Bottom of the lowest band, from local energies, in a base-centred orthorhombic lattice with space group Amm2

A particle in the infinite continuum has H = −∇² + V, where

V = −0.4 C₁ − 0.3 C₂ − 0.5 C₃
C₁ = cos x
C₂ = cos y cos z
C₃ = cos x cos y sin z

The coordinates are the phases bᵢ·r of the conventional cell's reciprocal basis, so ∇² = ∂x² + 0.75∂y² + 1.25∂z², with energies in units of ħ²b₁²/2m. Reciprocal vectors G = (h, j, l) have integer entries with j + l even, and |G|² = h² + 0.75j² + 1.25l². Bound the least energy E₀, which is measured from V's mean.

Bounds are rounded outwards (lower ones down, upper ones up). Percentages come from the printed numbers.

Term by term V ≥ −(0.4×1 + 0.3×1 + 0.5×1) = −1.2, and subdividing the cell proves V ≥ v = −0.984. To improve on E₀ ≥ −0.984, write H = (∇ + ∇S)†·(∇ + ∇S) + ε, with S real and periodic. Here ε = V + ∇²S − |∇S|² is the local energy of exp(−S). The first term is nonnegative and annihilates exp(−S), so min ε ≤ E₀ ≤ max ε (Barta).

Build S from C₁, C₂ and C₃. Each symmetrized wave C below has −∇²C = tC, so its coefficient in ∇Cᵢ·∇Cⱼ is that in CᵢCⱼ times (tᵢ + tⱼ − t)/2.

wave | t | size at most
C₁ | 1 | 1
C₂ | 2 | 1
C₃ | 3 | 1
C₄ = cos y sin z | 2 | 1
C₅ = cos x cos y cos z | 3 | 1
C₆ = cos 2y | 3 | 1
C₇ = cos 2x | 4 | 1
C₈ = cos 2z | 5 | 1
C₉ = cos 2x cos y sin z | 6 | 1
C₁₀ = cos x sin 2z | 6 | 1
C₁₁ = cos 2x cos 2y | 7 | 1
C₁₂ = cos 2y cos 2z | 8 | 1
C₁₃ = cos 2x cos 2z | 9 | 1
C₁₄ = cos x cos 2y sin 2z | 9 | 1
C₁₅ = cos 2x cos 2y cos 2z | 12 | 1

C₁² = 1/2 + (1/2) C₇, so |∇C₁|² = 1/2 − (1/2) C₇
C₁C₂ = C₅, so ∇C₁·∇C₂ = 0
C₁C₃ = (1/2) C₄ + (1/2) C₉, so ∇C₁·∇C₃ = (1/2) C₄ − (1/2) C₉
C₂² = 1/4 + (1/4) C₆ + (1/4) C₈ + (1/4) C₁₂, so |∇C₂|² = 1/2 + (1/8) C₆ − (1/8) C₈ − (1/2) C₁₂
C₂C₃ = (1/4) C₁₀ + (1/4) C₁₄, so ∇C₂·∇C₃ = −(1/8) C₁₀ − (1/2) C₁₄
C₃² = 1/8 + (1/8) C₆ + (1/8) C₇ − (1/8) C₈ + (1/8) C₁₁ − (1/8) C₁₂ − (1/8) C₁₃ − (1/8) C₁₅, so |∇C₃|² = 3/8 + (3/16) C₆ + (1/8) C₇ − (1/16) C₈ − (1/16) C₁₁ + (1/8) C₁₂ + (3/16) C₁₃ + (3/8) C₁₅

For S = s₁C₁ + s₂C₂ + s₃C₃, ε has mean −0.5 s₁² − 0.5 s₂² − 0.375 s₃², and its terms include C₁ times −0.4 − s₁, C₂ times −0.3 − 2 s₂ and C₃ times −0.5 − 3 s₃.

The coefficients −0.4, −0.15 and −1/6 would make ∇²S cancel V. Tuned for a term-by-term estimate, S = −0.34 C₁ − 0.15 C₂ − 0.16 C₃ gives
ε = −0.07865 − 0.06 C₁ − 0.02 C₃ − 0.0544 C₄ − 0.0076125 C₆ + 0.0546 C₇ + 0.0044125 C₈ + 0.0544 C₉ + 0.006 C₁₀ + 0.0016 C₁₁ + 0.00805 C₁₂ − 0.0048 C₁₃ + 0.024 C₁₄ − 0.0096 C₁₅.
The waves add up to at most 0.30948 in size, so E₀ ≥ −0.3882.

Tuned for the true minimum, S = −0.25 C₁ − 0.14 C₂ − 0.17 C₃ gives
ε = −0.0518875 − 0.15 C₁ − 0.02 C₂ + 0.01 C₃ − 0.0425 C₄ − 0.00786875 C₆ + 0.0276375 C₇ + 0.00425625 C₈ + 0.0425 C₉ + 0.00595 C₁₀ + 0.00180625 C₁₁ + 0.0061875 C₁₂ − 0.00541875 C₁₃ + 0.0238 C₁₄ − 0.0108375 C₁₅.
At (0, 0, 0), ε ≈ −0.2061, and subdivision proves −0.2326 ≤ ε ≤ 0.157 everywhere.

Since min ε is concave in S, it can be maximized numerically, and then proved by subdivision. The listed waves join S in order of their terms' sizes in the last ε above. The shortfall is measured from the upper end of −0.09812 ≤ E₀ ≤ −0.09811, which Ritz's method and a Schur complement give in 648 fully symmetric functions (the ground state is positive, so it has that symmetry).

waves in S | rounded coefficients of C₁, C₂, C₃ | E₀ ≥ | relative shortfall | time
C₁, C₂ and C₃ | −0.25, −0.14, −0.17 | −0.2296 | 134% | 76 ms
+ C₄, C₉ | −0.31, −0.14, −0.16 | −0.1686 | 72% | 0.1 s
+ C₇, C₁₄, C₁₅ | −0.36, −0.15, −0.16 | −0.1270 | 29% | 0.3 s
+ C₅, C₆, C₈, C₁₀, C₁₁, C₁₂, C₁₃ | −0.37, −0.15, −0.16 | −0.1127 | 15% | 0.9 s
+ 15 more from the previous row's ε | −0.38, −0.15, −0.16 | −0.1047 | 6.7% | 0.8 s

Add one wave to C₁, C₂ and C₃ and optimize again, for six of the twelve others. C₄ with a rounded coefficient of −0.052 gives E₀ ≥ −0.1702 (removing 45% of the shortfall), C₆ with −0.014 gives −0.1999 (23%), C₇ with 0.020 gives −0.1966 (25%), C₉ with 0.014 gives −0.1743 (42%), C₁₄ with 0.0045 gives −0.2220 (5.8%) and C₁₅ with −0.0046 gives −0.2050 (19%).

Second-order perturbation theory gives −0.4²×(1/2)/1 − 0.3²×(1/4)/2 − 0.5²×(1/8)/3 ≈ −0.10167, which is provably too low, by about 3.6% of |E₀|.